Slowest relaxation of a stirred mixture of 3 species

N particles react by
2A ⇌ A + B, k = 1 forward, 1 back
2A ⇌ 2C, k = 1 forward, 1 back
A + B ⇌ A + C, k = 1 forward, 1 back
A + B ⇌ 2B, k = 1 forward, 1 back
A + B ⇌ B + C, k = 1 forward, 1 back
B + C ⇌ 2C, k = 1 forward, 1 back
at rates k·nn′/N, or k·n(n − 1)/N for like reactants. Bound the master equation's least nonzero decay rate Δ, over all compositions, as N → ∞.

All bounds are rounded outwards (lower ones down, upper ones up). The percentage width comes from the printed bounds.

Write dp/dt = −Hp/N. Detailed balance holds at A:B:C = 1:1:1, so H is similar to a sum of positive terms hᵢⱼ, one for each pair of particles. Two particles: H = [[4,−1,0,0,0,−2], [−2,4,−1,−2,−1,0], [0,−1,1,0,0,0], [0,−1,0,2,0,0], [0,−1,0,0,2,−2], [−2,0,0,0,−1,4]] on AA,AB,AC,BB,BC,CC. So a pair term has norm at most 6.902.

Upper bounds. The fractions obey a′ = −3a² − ab + b² + bc + 2c², b′ = a² − ab + ac − b² − bc + c², c′ = 2a² + 2ab − ac − 3c². Near an equilibrium, linear observables are eigenfunctions up to an error of order 1/√N, so each nonzero eigenvalue x of the linearized dynamics is at least Δ. Its matrix is minus the Jacobian. For example, by composition A:B:C,
1:1:1 has [[7,−2,−5], [−2,4,−2], [−5,−2,7]]/3, x(x − 2)(x − 4) = 0, so Δ ≤ 2.

Lower bounds. H² sums products of pair terms that coincide (≥ 0), share one particle (T) or are disjoint (R ≥ 0). If T + tR ≥ κH for n particles and some fixed t, averaging over the n-subsets of N particles gives T + tR(n − 3)/(N − 3) ≥ κH(N − 2)/(n − 2). For large N the left side is at most H², so Δ ≥ κ/(n − 2). For n = 3, κ is the least generalized eigenvalue away from the zero mode. On the class of connected states on which H acts:
AAA,AAB,AAC,ABB,ABC,ACC,BBB,BBC,BCC,CCC: H = [[12,−2,0,0,0,−2,0,0,0,0], [−6,12,−2,−4,−1,0,0,0,−2,0], [0,−2,6,0,−1,0,0,0,0,−6], [0,−4,0,10,−1,0,−6,−2,0,0], [0,−2,−2,−2,7,−4,0,−2,−2,0], [−6,0,0,0,−2,6,0,0,0,0], [0,0,0,−2,0,0,6,0,0,0], [0,0,0,−2,−1,0,0,6,−2,0], [0,−2,0,0,−1,0,0,−2,8,−6], [0,0,−2,0,0,0,0,0,−2,12]], T = [[102,−32,2,6,3,−20,0,0,4,0], [−96,116,−24,−58,−6,10,18,8,−22,24], [6,−24,28,8,−4,2,0,0,12,−60], [18,−58,8,84,−7,4,−60,−18,8,0], [18,−12,−8,−14,36,−30,6,−8,−10,6], [−60,10,2,4,−15,30,0,2,2,0], [0,6,0,−20,1,0,30,2,0,0], [0,8,0,−18,−4,2,6,26,−16,12], [12,−22,12,8,−5,2,0,−16,50,−84], [0,8,−20,0,1,0,0,4,−28,102]], κ = 1.605
So Δ ≥ 1.60.

Lower bounds on Δ as n grows. Knabe's version uses only the n-particle gap ε and the pair term's norm, and the other columns are κ/(n − 2):
n | largest matrix | gap ε of H ≥ | Knabe (ε − 6.902)/(n − 2) | t = 0 | t = 1 | t = 100 | seconds
3 | 10 | 3.677 | none | 1.60 | 1.60 | 1.60 | 0.02
4 | 15 | 5.769 | none | 1.76 | 1.83 | 1.9947 | 0.02
5 | 21 | 7.792 | 0.296 | 1.79 | 1.88 | 1.9974 | 0.02
7 | 36 | 11.8 | 0.9796 | 1.81 | 1.926 | 1.9987 | 0.03
10 | 66 | 17.81 | 1.3635 | 1.83 | 1.952 | 1.99928 | 0.04
15 | 136 | 27.82 | 1.60 | 1.84 | 1.969 | 1.99958 | 0.1
25 | 351 | 47.82 | 1.77 | 1.85 | 1.982 | 1.99975 | 0.7

So 1.99975 ≤ Δ ≤ 2, a width of 0.013% of the upper bound. A worst state (uncertified) at n = 25, t = 100 has mean composition 33:34:33%, against 33:33:33% (100% in all before rounding) for the best equilibrium above.